Ground state of 4 logarithmic charges on the interval (−2, 3) beside 3 fixed charges

4 classical unit charges move on the interval (−2, 3), with the pair energy −ln|x − x′|. Each also has the energy U(x) = −3 ln|x + 2| − 5 ln|x| − ln|x − 3|, from a charge 3 fixed at −2, a charge 5 fixed at 0 and a charge 1 fixed at 3. Find the lowest energy E₀, and how many charges lie on each side of 0.

Bounds, including the cost of any other n, are rounded outwards (lower ones down, upper ones up). Gaps come from the printed bounds.

With the order fixed, and the number n of charges left of 0, every term is convex, so the energy lies above its tangent plane and a stationary point is that sector's minimum. Following Stieltjes, let y = Π(x − x_i). The force on x_i from the other mobile charges is y″/(2y′), and must equal U′ = −3/(x + 2) − 5/x − 1/(x − 3). So (x³ − x² − 6x)y″ + (18x² − 24x − 60)y′ vanishes at all 4 zeros of y, and is a multiple of y. The leading power fixes the factor as 84x + λ, with λ still free.

Moving 84xy to the left leaves a tridiagonal eigenvalue problem for λ:
1 ↦ −84x
x ↦ −66x² − 24x − 60
x² ↦ −46x³ − 50x² − 132x
x³ ↦ −24x⁴ − 78x³ − 216x²
x⁴ ↦ −108x⁴ − 312x³
The leading minors of λ minus this matrix, by the three-term recursion, are
λ
λ² + 24λ − 5040
λ³ + 74λ² − 12552λ − 252000
λ⁴ + 152λ³ − 16716λ² − 1469520λ + 30421440
λ⁵ + 260λ⁴ − 7788λ³ − 3828960λ² − 34297344λ + 5172491520

The last has 5 real roots. Each gives a y with a different n, as isolating its zeros in interval arithmetic shows, so every sector is covered. Σx and E use the unrounded zeros.
λ | Σx | zeros | n | E, at least
−223.204 | −4.8 | −1.675, −1.384, −1.051, −0.69 | 4 | 0.0550
−132.793 | −1.033 | −1.612, −1.261, −0.854, 2.693 | 3 | −14.0345
−47.914 | 2.504 | −1.519, −1.072, 2.298, 2.796 | 2 | −23.2329
32.771 | 5.865 | −1.362, 1.903, 2.481, 2.844 | 1 | −27.8965
111.14 | 9.131 | 1.542, 2.135, 2.58, 2.873 | 0 | −28.102793
Each sector attains its E, so −28.102793 ≤ E₀ ≤ −28.102792, with n = 0. Any other n costs at least 0.20 more. For n = 0, y ≈ x⁴ − 9.131x³ + 30.76x² − 45.22x + 24.41.

Cluster bounds, for comparison. Averaging over all subsets of m charges, E is 12/(m(m − 1)) times the mean energy of a subset in the weaker field tU, with t = (m − 1)/3. The same equation gives a subset's minimum. The last column is the gap per pair, relative to the unit coupling.
m | t | best positions | minimum | factor | lower bound | gap
2 | 1/3 | 1.755, 2.809 | −5.12622 | 6 | −30.758 | 44%
3 | 2/3 | 1.619, 2.377, 2.852 | −14.48344 | 2 | −28.967 | 14%